Li²⁺ in a spherical cavity with a harmonic potential and a Neumann wall: local-energy bounds

In atomic units, H = −½∇² − 3/r + 0.125r² acts in the 3D continuum region r < 1.5, with ∂ψ/∂r = 0 at r = 1.5. Bound E, the lowest level with ℓ = 2, from both sides. Levels are counted within that sector.

Bounds are rounded outwards (lower ones down, upper ones up). Gaps come from the printed numbers.

Put r = 1.5x and write the radial function as r² f(x). On 0 < x < 1,
  Hf = [−64x f″ − 384f′ − (576 − 81x³)f]/(288x).
The boundary condition is f′(1) = −2f(1). If f > 0 inside, E lies between the extremes of the local energy e = Hf/f (Barta). For e to stay finite, f needs f′(0) = −(3/2)f(0) (the cusp).

For f = a₀ + a₁x + a₂x² that means 3a₀ + 2a₁ = 0 and 2a₀ + 3a₁ + 4a₂ = 0, so f = 8 − 12x + 5x². Then e = (2432 − 2880x + 648x² − 972x³ + 405x⁴)/(2304 − 3456x + 1440x²), which is least at x = 1 and greatest near x = 0.38, so −367/288 ≤ E ≤ 1.16.

Degree 3 allows:
  f = 6 − 9x + 5x² − x³,
  f′ = −9 + 10x − 3x²,
  f″ = 10 − 6x,
  288x·Hf = 704x − 1344x² + 1062x³ − 729x⁴ + 405x⁵ − 81x⁶,
  e = (704 − 1344x + 1062x² − 729x³ + 405x⁴ − 81x⁵)/(1728 − 2592x + 1440x² − 288x³).
Expand both polynomials in x^j(1 − x)^(5 − j):
j | numerator | denominator | ratio
0 | 704 | 1728 | 0.407
1 | 2176 | 6048 | 0.360
2 | 2726 | 8352 | 0.326
3 | 1433 | 5760 | 0.249
4 | 277 | 2016 | 0.137
5 | 17 | 288 | 0.059
The denominators are positive, so f has no other zero and e is a weighted mean of the ratios. Rows 5 and 0, rounded outwards, prove 0.059 ≤ E ≤ 0.408.

Degree 4 does better:
  f = 86 − 129x + 78x² − 23x³ + 3x⁴,
  f′ = −129 + 156x − 69x² + 12x³,
  f″ = 156 − 138x + 36x²,
  288x·Hf = 4416x − 9600x² + 13302x³ − 12177x⁴ + 6318x⁵ − 1863x⁶ + 243x⁷,
  e = (1472 − 3200x + 4434x² − 4059x³ + 2106x⁴ − 621x⁵ + 81x⁶)/(8256 − 12384x + 7488x² − 2208x³ + 288x⁴).
Expand both polynomials in x^j(1 − x)^(6 − j):
j | numerator | denominator | ratio
0 | 1472 | 8256 | 0.1783
1 | 5632 | 37152 | 0.1516
2 | 10514 | 69408 | 0.1515
3 | 11117 | 69024 | 0.1611
4 | 6613 | 38592 | 0.1714
5 | 1982 | 11520 | 0.1720
6 | 213 | 1440 | 0.1479
Rows 6 and 0 prove 0.1479 ≤ E ≤ 0.1783.

The next level in the sector is Δ ≈ 7.99 higher. Polynomials fitted to flatten e about a numerical solution's energy, checked exactly, give:
degree | lower | upper | gap/Δ | seconds
4 | 0.151 | 0.172 | 0.0026 | 0.007
6 | 0.16039 | 0.16097 | 7.3e-5 | 0.01
8 | 0.16067697 | 0.16067769 | 9.0e-8 | 0.01

At E ≈ 0.1607 the eigenfunction's series begins 1 − 1.5x + 0.913x² − 0.297x³ + 0.0911x⁴, and f/86 begins 1 − 1.5x + 0.907x² − 0.267x³ + 0.0349x⁴. The printed f of degree 4 has ⟨r⟩ ≈ 1.221, against 1.221 for the eigenfunction (both uncertified). Its bounds are 0.0038 Δ apart, while its mean energy is only 1.1e-7 Δ above E (from unrounded values).

The sector's lowest level of H + gr² is concave in g, with slope ⟨r²⟩. Local-energy bounds put it above 0.31417 at g = 0.1, above 0.00664 at g = −0.1 and below 0.16068 at g = 0. The two chords give 1.5349 ≤ ⟨r²⟩ ≤ 1.5404.